Stretching zero-point energy of the chlorosilyl radical

Consider the 3 bonds of the chlorosilyl radical (SMILES [SiH2]Cl), leaving out all other motion: 1 is Si–Cl (2.069 Å, a = 1.53 Å⁻¹); 2 and 3 are Si–H (1.484 Å, a = 1.52 Å⁻¹). With Δrᵢ a bond's extension and aᵢ its Morse parameter, let xᵢ = aᵢΔrᵢ ∈ ℝ, pᵢ = −i∂/∂xᵢ and yᵢ = 1 − exp(−xᵢ). Wilson's kinetic matrix and B3LYP/def2-TZVPP force constants, rounded and without couplings under 0.4%, give symmetric matrices g and f. In cm⁻¹, H = p·gp + y·fy, with

p·gp = 2.54p₁² + 40(p₂² + p₃²) − 0.89(p₁p₂ + p₁p₃) − p₂p₃,
y·fy = 28900y₁² + 30100(y₂² + y₃²) + 580(y₁y₂ + y₁y₃) − 320y₂y₃.

Bound its lowest eigenvalue E. All claims are about this model, not about experiment.

Bounds, including any figure marked "at least", are rounded outwards (lower ones down, upper ones up); within lower bounds, ε and d·η/2 are rounded up, and the bonds' energies down, while the full N is shrunk slightly. The percentages below come from the printed numbers.

Uncoupled, each bond would be a Morse oscillator with energy √(gᵢᵢfᵢᵢ) − gᵢᵢ/4, in all 270.3004 + 2·1087.2693 = 2444.8390. Since |2gᵢⱼpᵢpⱼ| ≤ ε(gᵢᵢpᵢ² + gⱼⱼpⱼ²) for ε = |gᵢⱼ|/√(gᵢᵢgⱼⱼ), and likewise for f, paying for the cross terms leaves the shares (0.91, 0.942, 0.942) of the gᵢᵢ and (0.98, 0.984, 0.984) of the fᵢᵢ. So E ≥ 255.28 + 2·1046.99 = 2349.26, and with one quantum in bond 1 the next level is at least 2856.35.

Completing a square with any vector field F(x) gives p·gp ≥ div F − F·g⁻¹F. Take F = N(y − η) for a matrix N with diagonal d, so that div F = Σdᵢ(1 − yᵢ), and put η = f⁻¹d/2. What remains is a quadratic form, and

E ≥ tr N − d·η/2 whenever f − Nᵀg⁻¹N ⪰ 0.

For N = diag(252, 1077.2, 1077.2) that matrix has the pivots 3800, 806, 6.03, and E ≥ 2406.4 − 19.85. The choice N = √(gf) makes the matrix vanish. Its trace is half the sum of the harmonic frequencies 540.8, 2174.8, 2214.1, which before their rounding is at least 2464.8202. It has d = (270.42, 1097.20, 1097.20) and η = (0.00431, 0.0183, 0.0183), whose unrounded values give d·η/2 ≤ 20.6415. A rounded version that passes the test exactly is N = [270.42, −9.27, −9.27; −1.04, 1097.19, −9.84; −1.04, −9.84, 1097.19], which gives 2444.158.

From above, take the product of exp(−bᵢ(1 − mᵢ)xᵢ + bᵢyᵢ), with b = (106.7, 27.43, 27.43) and means ⟨y⟩ = m = (0.00432, 0.0183, 0.0183). Its energy is 1212.045 (kinetic) + 1212.099 (variances) + 20.684 (m·fm). Ritz's method multiplies it by polynomials in y. Each distance below is to the best opposite bound, 2444.180349 or 2444.180353, relative to the anharmonic correction 20.6415.

method | bound | distance | time
N diagonal | ≥ 2386.55 | 279% | 20 ms
N full (9 entries) | ≥ 2444.1787 | 0.0080% | 4 ms
degree 0 (1 function) | ≤ 2444.83 | 3.1% | 20 ms
degree 2 (10 functions) | ≤ 2444.1894 | 0.044% | 20 ms
degree 4 (35 functions) | ≤ 2444.180374 | 0.00012% | 20 ms
degree 6 (84 functions) | ≤ 2444.180353 | 1.9×10⁻⁵% | 20 ms

Temple's inequality, with the variance 0.001153 at degree 6 and the next level's bound 2856.35, gives E ≥ 2444.180349. That beats the full N. So 2444.180349 ≤ E ≤ 2444.180353 for the chlorosilyl radical, and the uncoupled value is too high by at least 0.65.

Forcing some entries of N to zero, and maximizing its trace again, shows what the 2 kinds of pair with the largest |NᵢⱼNⱼᵢ| are worth; the loss is the fall in the lower bound. Couplings are relative to the geometric mean of the diagonal, and the correlation of the y's is the Ritz state's.

pairs | bonds | in g | in f | correlation | loss
(2,3) | Si–H, Si–H | −0.013 | −0.005 | −0.004 | 19
(1,2) (1,3) | Si–Cl, Si–H | −0.044 | 0.010 | −0.022 | 27

For other masses, recalculate the full N, and the Ritz value at degree 6 with b and m adapted to the new g. A deuteron on bond 2 makes g₂₂ = 20.69 and 2140.6933 ≤ E ≤ 2140.6955.

Gaps and ratios use the printed bounds unless stated. Intermediate decimals and uncertified values are each rounded from full precision. The final lower bound is from Temple's inequality. The rounded N that is printed proves less.